SU(4) electrons at fillings 2/5, 4/5 and 3/2 of graphene's N = 2 Landau level, with Yukawa repulsion

Electrons with four degenerate flavours on the infinite plane are confined to graphene's N = 2 Landau level, with ν particles per flux quantum. Lengths are in magnetic lengths ℓ, and energies in e²/ℓ. The pair potential is v(r) = exp(−2r)/r, with transform v̂(k) = 2π/√(k² + 4). The level's form factor is F = 1 − (3/4)x + (1/16)x², with x = k². We bound ε, the least interaction energy per particle less the uniform mean field, over all flavour states, in this projected model.

Bounds are rounded outwards: lower ones and their terms down, and upper ones (the trial states' energies) up. Gaps and percentages come from the printed numbers.

The guiding centres Rⱼ have a structure factor s = ⟨|Σⱼ exp(ik·Rⱼ)|²⟩/N ≥ 0, averaged over angles and without the mean density's peak. Write x = k² and [f] = ∫s f exp(−x/2) dx. A particle has on average aₘ = 2ν − 2(−1)ᵐ + [Lₘ] ≥ 0 partners of relative angular momentum m, with Laguerre's Lₘ(x). Swapping a pair's flavours gives −(−1)ᵐ, so the SU(4) generators' structure factor, also nonnegative, has moments [Lₘ]′ = 15/2 − (5/4)aₘ for even m and −15/2 + (3/4)aₘ for odd m. With U = (1 − (3/4)x + (1/16)x²)² v̂/(4π), ε = ε₀ + [U]/2, where ε₀ = −½∫U exp(−x/2) dx = −0.097079, rounded down. Since s ≥ 0, any W ≤ U has [W] ≤ [U], and any Y ≥ 0 has [Y] ≥ 0. A certificate is a W whose moment the constraints bound from below. Interval arithmetic proves each inequality for all x > 0.

ν = 2/5.
W = 0.049575L₀ + 0.0332L₂ + 0.028L₃ + 0.014L₄ + 0.0011L₅ = 0.125875 − 0.2119x + 0.2122x²/2 − 0.095x³/6 + 0.0195x⁴/24 − 0.0011x⁵/120 ≤ U
Y = 0.0001L₀ ≥ 0

x | 0.5 | 1 | 1.9 | 2.5 | 4 | 8.2 | 9.5 | 15
U | 0.09673 | 0.02184 | 0.00818 | 0.04601 | 0.1768 | 0.1285 | 0.03193 | 1.667
W | 0.04452 | 0.00505 | 0.00805 | 0.04270 | 0.1612 | 0.1261 | 0.02181 | 1.554
Y | 0.00010 | 0.00010 | 0.00010 | 0.00010 | 0.00010 | 0.00010 | 0.00010 | 0.00010

So [W] − [Y]′ = 0.1346 − 0.25175ν + 0.0497a₀ + 0.0332a₂ + 0.028a₃ + 0.014a₄ + 0.0011a₅, and ε ≥ −0.09708 + 0.01695 = −0.08013.

ν = 4/5. No short certificate was found that gains much.

ν = 3/2. No short certificate was found that gains much.

Upper bounds come from Hartree–Fock states with full flavours and one partly filled. Uniform occupation f of a flavour gives its particles fε₀. Two crystals that converged poorly, and one with nearly the same aₘ as another, are left out.

State | ν = 2/5 | ν = 4/5 | ν = 3/2
uniform occupation | −0.0388 | −0.0776 | −0.0808
stripes | −0.0584 (period 5.6) | −0.0822 (period 5.2) | −0.0868 (period 5.6)
triangular crystal of 2-particle bubbles | −0.0603 | −0.0817 (of holes) | −0.0856
triangular crystal of 3-particle bubbles | −0.0567 | – | −0.0858
triangular crystal of 4-particle bubbles | −0.0498 | – | −0.0850
triangular Wigner crystal | – | −0.0836 (of holes) | –

Optimized lower bounds follow, first from the pair constraints up to a given m, and last with one group of them left out.

Constraints | ν = 2/5 | ν = 4/5 | ν = 3/2 | Time
s ≥ 0 alone | −0.0971 | −0.0971 | −0.0971 | –
m ≤ 1 | −0.0971 | −0.0971 | −0.0971 | 0.03 s
m ≤ 3 | −0.0920 | −0.0971 | −0.0971 | 0.04 s
m ≤ 5 | −0.0796 | −0.0971 | −0.0971 | 0.06 s
m ≤ 7 | −0.0796 | −0.0971 | −0.0971 | 0.1 s
m ≤ 11 | −0.0795 | −0.0971 | −0.0971 | 0.1 s
m ≤ 15 | −0.0795 | −0.0971 | −0.0971 | 0.2 s
m ≤ 19 | −0.0795 | −0.0971 | −0.0971 | 0.2 s
m ≤ 18 without aₘ ≥ 0 | −0.0971 | −0.0971 | −0.0971 | –
m ≤ 19 without the flavour channel | −0.0795 | −0.0971 | −0.0971 | –

With gaps relative to the best trial energy:
At ν = 2/5, −0.0795 ≤ ε ≤ −0.0603 (32%); at maximal polarization, the pair constraints of the one partly filled flavour give ε ≥ −0.0777.
At ν = 4/5, −0.0971 ≤ ε ≤ −0.0836 (16%); at maximal polarization, the pair constraints of the one partly filled flavour give ε ≥ −0.0852.
At ν = 3/2, −0.0971 ≤ ε ≤ −0.0868 (12%); at maximal polarization, the pair constraints of the one partly filled flavour give ε ≥ −0.0947.

The first amplitudes at the relaxations' optima are uncertified, and 0 means under 0.0005. They're left out for ν = 4/5 and ν = 3/2.

m | 0 | 1 | 2 | 3 | 4 | 5 | 6 | 7
pseudopotential Vₘ | 0.0942 | 0.0275 | 0.0540 | 0.0421 | 0.0228 | 0.00572 | 0.00203 | 0.000823
ν = 2/5: aₘ with pair constraints | 0 | 1.01 | 0 | 0 | 0 | 0 | 6.42 | 0
in the best trial state | 0 | 1.14 | 0 | 0.85 | 0 | 1.69 | 0 | 2.06